Building the Kantorovich potential of five electrons on 10 sites of a diamond lattice

A finite lattice model has five electrons, at most one per site. With coordinates in units of 1/√3, the sites are A (2,1,0), B (1,2,1), C (2,3,2), D (0,5,2), E (1,0,3), F (3,2,3), G (1,4,3), H (2,1,4), J (2,5,4), K (3,4,5). The screened pair energy 120 exp(−r/2)/r is rounded to w = 73, 32, 24, 16, 14, 10, 9, 7, 6 at squared distances r² = 1, 8/3, 11/3, 16/3, 19/3, 8, 9, 32/3, 35/3. The mean occupations are ρ = A 0.2, B 0.6, C 0.8, D 0.8, E 0.4, F 0.6, G 0.6, H 0.4, J 0.2, K 0.4. A plan is a mixture of configurations (lists of occupied sites) with these means, and V is the least mean repulsion of any plan. No quantum state with these occupations has less.

The pair energies are
   B  C  D  E  F  G  H  J  K
A 73 32 10 24 24 14 16  7  6
B    73 24 32 32 32 24 14 10
C       32 24 73 73 32 32 24
D           9 14 73 10 32 14
E             32 16 73  9 10
F                32 73 24 32
G                   24 73 32
H                      16 24
J                         73

Given any potential u on the sites, call a configuration's repulsion minus its sum of u its net energy. If c is the lowest of the 252 net energies, averaging gives V ≥ c + Σ u_i ρ_i. Start from u = 0. The lowest configuration is ADEFK, so V ≥ c = 10 + 24 + 24 + 6 + 9 + 14 + 14 + 32 + 10 + 32 = 175.

If every lowest configuration has at most k electrons in a set S, but ρ(S) > k, raising u on S by δ gains δ(ρ(S) − k), until a fuller configuration ties. Each step scans many sets for an S with a large gain. It lists the configurations that are lowest, then one that ties with them soonest and its present net energy. A site written twice counts double, and is raised by 2δ.
1. S = CDFG has ρ = 2.8 but gets 2 from ADEFK. ADEFG has 3 there, at 248, so δ = 73. Now u = (0, 0, 73, 73, 0, 73, 73, 0, 0, 0), c = 29, V ≥ 233.4.
2. S = BCG has ρ = 2 but gets at most 1 from ADEFG, ADEFK. BDFGK has 2 there, at 295 − 73 − 73 − 73 = 76, so δ = 47. Now u = (0, 47, 120, 73, 0, 73, 120, 0, 0, 0), c = −18, V ≥ 280.4.
3. S = BCHJ has ρ = 2 but gets at most 1 from ADEFG, BDFGK. ACDGH has 2 there, at 316 − 120 − 73 − 120 = 3, so δ = 21. Now u = (0, 68, 141, 73, 0, 73, 120, 21, 21, 0), c = −39, V ≥ 301.4.
4. S = ABCEFGHJK has ρ = 4.2 but gets 4 from ACDGH, BDFGK. ACEGK has 5 there, at 255 − 141 − 120 = −6, so δ = 33. Now u = (33, 101, 174, 73, 33, 106, 153, 54, 54, 33), c = −171, V ≥ 308.
5. S = CF has ρ = 1.4 but gets 1 from ACDGH, ACEGK, BDFGK. ACDFG has 2 there, at 377 − 33 − 174 − 73 − 106 − 153 = −162, so δ = 9. Now u = (33, 101, 183, 73, 33, 115, 153, 54, 54, 33), c = −180, V ≥ 311.6.
6. S = BC has ρ = 1.4 but gets 1 from ACDFG, ACDGH, ACEGK, BDFGK. BCDFK has 2 there, at 328 − 101 − 183 − 73 − 115 − 33 = −177, so δ = 3. Now u = (33, 104, 186, 73, 33, 115, 153, 54, 54, 33), c = −183, V ≥ 312.8.
7. S = EFHJ has ρ = 1.6 but gets 1 from ACDFG, ACDGH, ACEGK, BCDFK, BCDHK, BCEGK, BDFGK. BCDFJ has 2 there, at 350 − 104 − 186 − 73 − 115 − 54 = −182, so δ = 1. Now u = (33, 104, 186, 73, 34, 116, 153, 55, 55, 33), c = −184, V ≥ 313.4.
8. S = AEFFHHJK has ρ = 3.2 but gets at most 3 from ACDFG, ACDGH, ACEGK, BCDFJ, BCDFK, BCDHJ, BCDHK, BCEGK, BDEFG, BDFGK, CDEFG. ACDFJ has 4 there, at 280 − 33 − 186 − 73 − 116 − 55 = −183, so δ = 1. Now u = (34, 104, 186, 73, 35, 118, 153, 57, 56, 34), c = −187, V ≥ 313.6.

The lowest configurations can now be mixed into ρ, and such a plan attains the bound:
probability | configuration | repulsion | sum of u
0.2 | ACGHK | 32 + 14 + 16 + 6 + 73 + 32 + 24 + 24 + 32 + 24 = 277 | 464
0.2 | BCDFK | 73 + 24 + 32 + 10 + 32 + 73 + 24 + 14 + 14 + 32 = 328 | 515
0.2 | BCDHJ | 73 + 24 + 24 + 14 + 32 + 32 + 32 + 10 + 32 + 16 = 289 | 476
0.2 | BDEFG | 24 + 32 + 32 + 32 + 9 + 14 + 73 + 32 + 16 + 32 = 296 | 483
0.2 | CDEFG | 32 + 24 + 73 + 73 + 9 + 14 + 73 + 32 + 16 + 32 = 378 | 565
Hence V = 0.2·277 + 0.2·328 + 0.2·289 + 0.2·296 + 0.2·378 = 313.6, which is 74.52 below the mean field, Σ_{i<j} w_ij ρ_i ρ_j = 388.12. Relative to that 74.52, the gap was 186% initially, 45% after step 2, 7.5% after step 4, 1.1% after step 6 and 0.27% after step 7.

A state with this density exceeds V by its mean net energy above c. The next configurations are BCEGK (1 above), BCGHK (1 above), ACDFK (3 above), ACDHK (3 above), BEFGK (3 above) and ACFGK (4 above). So any state with this density, quantum or classical, whose repulsion is at most 313.7 has at least 90% of its probability on the 14 lowest ones.